Bounds on the pair-binding energy of a seven-site piece of the triangular lattice in the attractive Hubbard model

The sites, with one orbital each, lie on a triangular grid:

 1   2   3   4
       5
     6   7

The eight nearest-neighbour bonds are 1–2–3–4, 5–6–7, 2–5, 3–5 and 5–7. The Hamiltonian is H = −t Σ hᵢⱼ + U Σ nᵢ↑nᵢ↓, where hᵢⱼ = Σσ (c†ᵢσ cⱼσ + h.c.) hops along a bond. Here t = 1 and U = −8, so energies are in units of t.

E(N) is the lowest energy of this finite lattice model with N electrons and any spin. We bound Δ = E(8) + E(6) − 2E(7).

Bounds are rounded outwards (lower ones down, upper ones up). Differences and percentages come from the printed numbers.

The one-electron levels are −2.6935, −1.3297, −0.6180, 0.3297, 1, 1.6180 and 1.6935, so seven free electrons leave an open shell, with one in the orbital at 0.3297. Site by site, the frontier orbital is (0.59, −0.19, −0.19, 0.59, −0.33, 0.25, 0.25) at 0.3297.

energy | N = 6 | N = 7 | N = 8 | second difference
free electrons | −9.2824 | −8.9527 | −8.6230 | 0.0000
least interaction energy | −24 | −24 | −32 | −8
best determinant found (upper bounds) | −25.625 | −27.265 | −33.510 | −4.605
Lanczos vector (upper bounds) | −26.602 | −28.302 | −34.454 | −4.452

The Lanczos vectors have spins 0, 1/2 and 0. To prove Δ < 0, a lower bound on E(7) must exceed the mean of its neighbours' upper bounds, −30.528. For each N we minimize ⟨H⟩ over moments for which ⟨A†B⟩ is a positive semidefinite matrix and ⟨A†(Σnᵢ − N)⟩ = 0, averaging over the four permutations of the sites that preserve H, and verify the dual solution in interval arithmetic. For N = 7 every multiplet has a member with total Sᶻ = ½, so that is fixed too. At odd N, operators that lead to an impossible sector are set to annihilate the state. Rung 0 draws A and B from 1, cᵢσ, nᵢ, nᵢ↑nᵢ↓, cᵢ↑cᵢ↓ and the spins Sᵢ, and each later rung adds a family, all together with adjoints, spin-rotated images and i ↔ j.

rung | added | most moments | seconds | E(6) ≥ | E(7) ≥ | E(8) ≥ | Δ ≥ | Δ ≤
0 | – | 133 | 0.1 | −33.283 | −32.953 | −40.624 | −17.303 | 4.850
1 | nᵢ↓cᵢ↑ on the 7 sites | 187 | 0.2 | −27.190 | −29.264 | −35.159 | −5.745 | −2.528
2 | c†ⱼ↓cᵢ↑cᵢ↓ on the 8 bonds | 369 | 0.4 | −27.058 | −28.861 | −34.936 | −5.390 | −3.334
3 | nᵢcⱼ↑ on the 8 bonds | 607 | 0.8 | −26.689 | −28.599 | −34.549 | −4.634 | −3.858
4 | c†ᵢσ cⱼσ′ and cᵢσ cⱼσ′ on the 8 bonds | 813 | 1.2 | −26.689 | −28.588 | −34.549 | −4.634 | −3.880
5 | c†ₖ↓cᵢ↑cᵢ↓ on the 8 pairs i, k two bonds apart | 1089 | 2.2 | −26.669 | −28.547 | −34.529 | −4.594 | −3.962
6 | nᵢcₖ↑ on the 8 pairs i, k two bonds apart | 1323 | 3.8 | −26.659 | −28.514 | −34.515 | −4.570 | −4.028
7 | Sᶻᵢcⱼ↑ + S⁻ᵢcⱼ↓ on the 8 bonds | 1759 | 6.5 | −26.645 | −28.424 | −34.498 | −4.539 | −4.208

Rung 1 is the first to prove Δ < 0, so no chemical potential makes N = 7 the ground state. Moving one electron between two separate copies that hold 7 each lowers their total energy by 4.208 to 4.539. Rung 5 shows that the determinants' −4.605 is too low. The last brackets on the three energies are 0.043, 0.122 and 0.044 wide, which makes that on Δ 0.331 wide, or 7.4% of the trial states' |Δ|.

Rung 7 gives these bounds when it is told less about the sector. With only the mean number fixed, it admits an equal mixture of 6 and 8 electrons, so no list of operators could prove Δ < 0.

rung 7 with | E(6) ≥ | E(7) ≥ | E(8) ≥ | Δ ≥ | Δ ≤
no condition on Sᶻ | −26.645 | −30.617 | −34.498 | −4.539 | 0.178
only ⟨Σnᵢ⟩ = N | −26.645 | −30.622 | −34.499 | −4.540 | 0.188

These are some of the last rung's uncertified moments, with the symmetry-averaged trial states' in brackets.

moment | N = 6 | N = 7 | N = 8
⟨n₁⟩ | 0.948 (0.943) | 1.452 (1.608) | 1.705 (1.789)
⟨n₂⟩ | 0.958 (0.982) | 0.804 (0.709) | 0.899 (0.875)
⟨n₅⟩ | 0.675 (0.644) | 0.869 (0.847) | 0.845 (0.831)
⟨n₆⟩ | 0.757 (0.752) | 0.810 (0.759) | 0.973 (0.920)
Σ⟨nᵢ↑nᵢ↓⟩ | 2.697 (2.699) | 2.814 (2.797) | 3.720 (3.719)

Around other electron numbers, rung 7 gives:

N | E(N) ≥ | E(N) ≤ | Δ ≥ | trial Δ | Δ ≤
3 | −11.833 | −11.828 | – | – | –
4 | −18.344 | −18.327 | 4.549 | 4.703 | 4.737
5 | −20.272 | −20.123 | −4.743 | −4.683 | −4.385
6 | −26.645 | −26.602 | 4.508 | 4.779 | 4.865
7 | −28.424 | −28.302 | −4.539 | −4.452 | −4.208
8 | −34.498 | −34.454 | 4.578 | 4.858 | 4.946
9 | −35.906 | −35.748 | −4.969 | −4.906 | −4.590
10 | −41.967 | −41.948 | 4.932 | 5.099 | 5.137
11 | −43.058 | −43.049 | – | – | –